Building Bazley's bound for ¹Σg⁺, ³Σu⁺ and ¹Σu⁺ in Li₃⁷⁺ (line, R = 1.5 bohr)

Two electrons move in the continuum around fixed nuclei: Li(1), Li(2) and Li(3) lie on a line in that order, with spacing R, where R = 1.5. In atomic units Ĥ = h₁ + h₂ + 1/r₁₂, with h = −∇²/2 − 3/r_Li(1) − 3/r_Li(2) − 3/r_Li(3). Energies omit the nuclear repulsion, 2·9/1.5 + 9/3 = 15. The point group is D∞h, of whose rotations about the z axis only multiples of 45° are used to sort the states. In each of the sectors ¹Σg⁺ (totally symmetric), ³Σu⁺ (transforming like z) and ¹Σu⁺, the levels are E₀ ≤ E₁ ≤ …, with each multiplet counted once. Which configurations carry the lower bound on E₀?

Bounds are rounded outwards (lower ones down, upper ones up). Gaps and percentages come from the printed numbers.

The states of h below −1.95 are counted by the eigenvalues above 1 of its Birman–Schwinger kernel. Expanding that in 1950 Sturmians, with a bound on the rest, shows that eigenvalue number 27 is at most 0.978, so there are only 26: 6×σg + 4×σu + 3×πu + 2×πg + δg + δu + φu. Gaussian orbitals |i⟩ approximate those, and πu + πg + σg + σu more, marked °, allow for correlation. Bounds on their residuals prove h ≥ Σ eᵢ|i⟩⟨i| − 1.95(1 − P), where P projects on all 32. These are the main ones used below, with their radius about the centre of charge, their mean inverse distance from each kind of centre (which shows where they sit) and their e:

orbital | √⟨r²⟩ | ⟨1/r_Li(1)⟩ | ⟨1/r_Li(2)⟩ | e
1σg | 0.709 | 0.76 | 2.75 | −8.596
1σu | 1.52 | 1.64 | 0.72 | −7.570
2σg | 1.49 | 1.61 | 1.04 | −7.334
1πu | 1.34 | 0.61 | 0.96 | −4.505
2σu | 1.3 | 0.89 | 1.05 | −4.157
3σg | 1.6 | 0.60 | 1.02 | −3.881
1πg | 1.8 | 0.67 | 0.64 | −3.674
3σu | 2.4 | 0.61 | 0.47 | −3.144
5σg | 2.8 | 0.48 | 0.55 | −2.270
4σu | 2.9 | 0.47 | 0.51 | −2.200
7σg° | 1.9 | 0.88 | 2.15 | −1.255
5σu° | 2.2 | 1.22 | 0.87 | −0.889

Without repulsion a configuration has its bare energy, the sum of its e. A state with an electron outside P is only known to lie above −8.596 − 1.95 = −10.546, a ceiling on every bound from these orbitals. Bazley's projection restores part of the repulsion: by Cauchy–Schwarz, 1/r₁₂ is at least the operator that is (Q r₁₂ Q)⁻¹ on a set Q of configurations and 0 elsewhere, so that replacement lowers every level. A bound is set either by an eigenvalue of the matrix inside Q or by something left outside. Q starts from the lowest configuration. Each later step adds the lowest one outside if that holds the bound down, and otherwise the one that gains most at that step. The first few give a certificate: with their bare energies D on a diagonal and a rounded matrix M ≥ Q r₁₂ Q, completing squares in D + M⁻¹ − x leaves as many negative ones as there are eigenvalues below x. That is done with the exact M⁻¹ and shown rounded, without terms under 0.0005, and rounding M and x can leave it a little below the table's row for the same configurations. The conclusions use each table's last row, and not these short certificates.

¹Σg⁺ has 7·8/2 (σg⊗σg) + 5·6/2 (σu⊗σu) + 4·5/2 (πu⊗πu) + 3·4/2 (πg⊗πg) + 1·2/2 (δg⊗δg) + 1·2/2 (δu⊗δu) + 1·2/2 (φu⊗φu) = 62 configurations. From above, 256 correlated Gaussians give −15.8710, which leaves 1.3210 to recover from bare (1σg)².

added to Q | its bare energy | bound set by | E₀ ≥ | recovered
(1σg)² | −8.596 − 8.596 = −17.192 | Q's matrix | −16.049 | 86.5%
1σg 3σg | −8.596 − 3.881 = −12.477 | Q's matrix | −16.029 | 88.0%
1σg 2σg | −8.596 − 7.334 = −15.930 | Q's matrix | −16.015 | 89.1%
(1σu)² | −7.570 − 7.570 = −15.140 | Q's matrix | −16.007 | 89.7%
(2σg)² | −7.334 − 7.334 = −14.668 | Q's matrix | −16.000 | 90.2%
1σg 7σg° | −8.596 − 1.255 = −9.851 | Q's matrix | −15.995 | 90.6%
1σg 5σg | −8.596 − 2.270 = −10.866 | Q's matrix | −15.990 | 91.0%
all 62 |  | Q's matrix | −15.952 | 93.9%

For the first three, with x = −16.018:

rows of M | rows of M⁻¹, to four decimals | diagonal of D + M⁻¹ − x
0.876  −0.167  −0.357 | 1.3051  0.1561  0.3282 | 0.1311
−0.167  1.623  −0.108 | 0.1561  0.6378  0.0847 | 4.1788
−0.357  −0.108  1.471 | 0.3282  0.0847  0.7657 | 0.8537

The quadratic form is about 4.179(v₂ + 0.037v₁ + 0.020v₃)² + 0.852(v₃ + 0.382v₁)² + 0.0012v₁². Outside Q nothing is below (1σu)² at −15.140, so E₀ ≥ −16.018, against the table's −16.015.

³Σu⁺ has 7·5 (σg⊗σu) + 4·3 (πu⊗πg) + 1·1 (δg⊗δu) = 48 configurations. From above, 256 correlated Gaussians give −15.5306, which leaves 0.6354 to recover from bare 1σg 1σu.

added to Q | its bare energy | bound set by | E₀ ≥ | recovered
1σg 1σu | −8.596 − 7.570 = −16.166 | Q's matrix | −15.589 | 90.8%
1σu 2σg | −7.570 − 7.334 = −14.904 | Q's matrix | −15.573 | 93.3%
2σg 2σu | −7.334 − 4.157 = −11.491 | Q's matrix | −15.564 | 94.7%
1σg 2σu | −8.596 − 4.157 = −12.753 | Q's matrix | −15.558 | 95.7%
1σg 3σu | −8.596 − 3.144 = −11.740 | Q's matrix | −15.556 | 96.0%
2σg 4σu | −7.334 − 2.200 = −9.534 | Q's matrix | −15.555 | 96.2%
2σg 5σu° | −7.334 − 0.889 = −8.223 | Q's matrix | −15.554 | 96.3%
all 48 |  | Q's matrix | −15.549 | 97.1%

For the first three, with x = −15.565:

rows of M | rows of M⁻¹, to four decimals | diagonal of D + M⁻¹ − x
1.734  −0.456  −0.184 | 0.6159  0.1148  0.0852 | 0.0149
−0.456  2.758  −0.419 | 0.1148  0.3966  0.0988 | 1.0576
−0.184  −0.419  1.895 | 0.0852  0.0988  0.5578 | 4.6318

The quadratic form is about 4.632(v₃ + 0.018v₁ + 0.021v₂)² + 1.055(v₂ + 0.107v₁)² + 0.0013v₁². Outside Q nothing is below 1σg 2σu at −12.753, so E₀ ≥ −15.565, against the table's −15.564.

¹Σu⁺ has 7·5 (σg⊗σu) + 4·3 (πu⊗πg) + 1·1 (δg⊗δu) = 48 configurations. From above, 256 correlated Gaussians give −15.3764, which leaves 0.7896 to recover from bare 1σg 1σu.

added to Q | its bare energy | bound set by | E₀ ≥ | recovered
1σg 1σu | −8.596 − 7.570 = −16.166 | Q's matrix | −15.467 | 88.5%
1σg 2σu | −8.596 − 4.157 = −12.753 | Q's matrix | −15.442 | 91.7%
1σu 2σg | −7.570 − 7.334 = −14.904 | Q's matrix | −15.428 | 93.5%
1σg 3σu | −8.596 − 3.144 = −11.740 | Q's matrix | −15.424 | 94.0%
1πu 1πg | −4.505 − 3.674 = −8.179 | Q's matrix | −15.421 | 94.4%
1σg 4σu | −8.596 − 2.200 = −10.796 | Q's matrix | −15.419 | 94.6%
1σu 3σg | −7.570 − 3.881 = −11.451 | Q's matrix | −15.418 | 94.7%
all 48 |  | Q's matrix | −15.410 | 95.7%

For the first three, with x = −15.428:

rows of M | rows of M⁻¹, to four decimals | diagonal of D + M⁻¹ − x
1.430  −0.291  −0.296 | 0.7783  0.1409  0.2434 | 0.0403
−0.291  1.319  0.167 | 0.1409  0.8030  −0.1087 | 3.4780
−0.296  0.167  0.850 | 0.2434  −0.1087  1.2826 | 1.8066

The quadratic form is about 3.478(v₂ + 0.041v₁ − 0.031v₃)² + 1.803(v₃ + 0.137v₁)² + 0.0006v₁². Outside Q nothing is below 1σg 3σu at −11.740, so E₀ ≥ −15.428.

Taking out of the full Q every configuration with an orbital of one symmetry lowers the bounds by:

orbitals | ¹Σg⁺ | ³Σu⁺ | ¹Σu⁺
σg | 1.240 (to bare (1σg)²) | 0.617 (to bare 1σg 1σu) | 0.756 (to bare 1σg 1σu)
σu | 0.026 | 0.617 (to bare 1σg 1σu) | 0.756 (to bare 1σg 1σu)
πu | 0.019 | 0.002 | 0.006
πg | 0.001 | 0.002 | 0.006
δg | under 0.001 | under 0.001 | under 0.001
δu | under 0.001 | under 0.001 | under 0.001
φu | under 0.001 | unused | unused

The full bounds took 29 s. In the vector that attains each (uncertified), the slack comes from the projected repulsion and from replacing h by e. Those two parts reach from the unrounded bound up to that vector's own true energy, and so need not add up to the gap to the Gaussians' upper bound. That gap is also given relative to the ionization energy (the ion's ground energy, from a separate trial function, less this level's upper bound: −8.588 + 15.871 = 7.283 for ¹Σg⁺, −8.588 + 15.530 = 6.942 for ³Σu⁺, −8.588 + 15.376 = 6.788 for ¹Σu⁺).

sector | leading weights | true − projected repulsion | ⟨h₁ + h₂⟩ − bare | gap
¹Σg⁺ | (1σg)² 0.835, 1σg 2σg 0.152, (1σu)² 0.0091 | 1.1034 − 1.0135 = 0.0899 | 0.0123 | 0.0810 (1.1%)
³Σu⁺ | 1σg 1σu 0.986, 1σu 2σg 0.012, 1σg 2σu 0.00048 | 0.6075 − 0.5971 = 0.0104 | 0.0091 | 0.0184 (0.27%)
¹Σu⁺ | 1σg 1σu 0.977, 1σu 2σg 0.020, 1σg 2σu 0.0024 | 0.7485 − 0.7206 = 0.0279 | 0.0105 | 0.0336 (0.49%)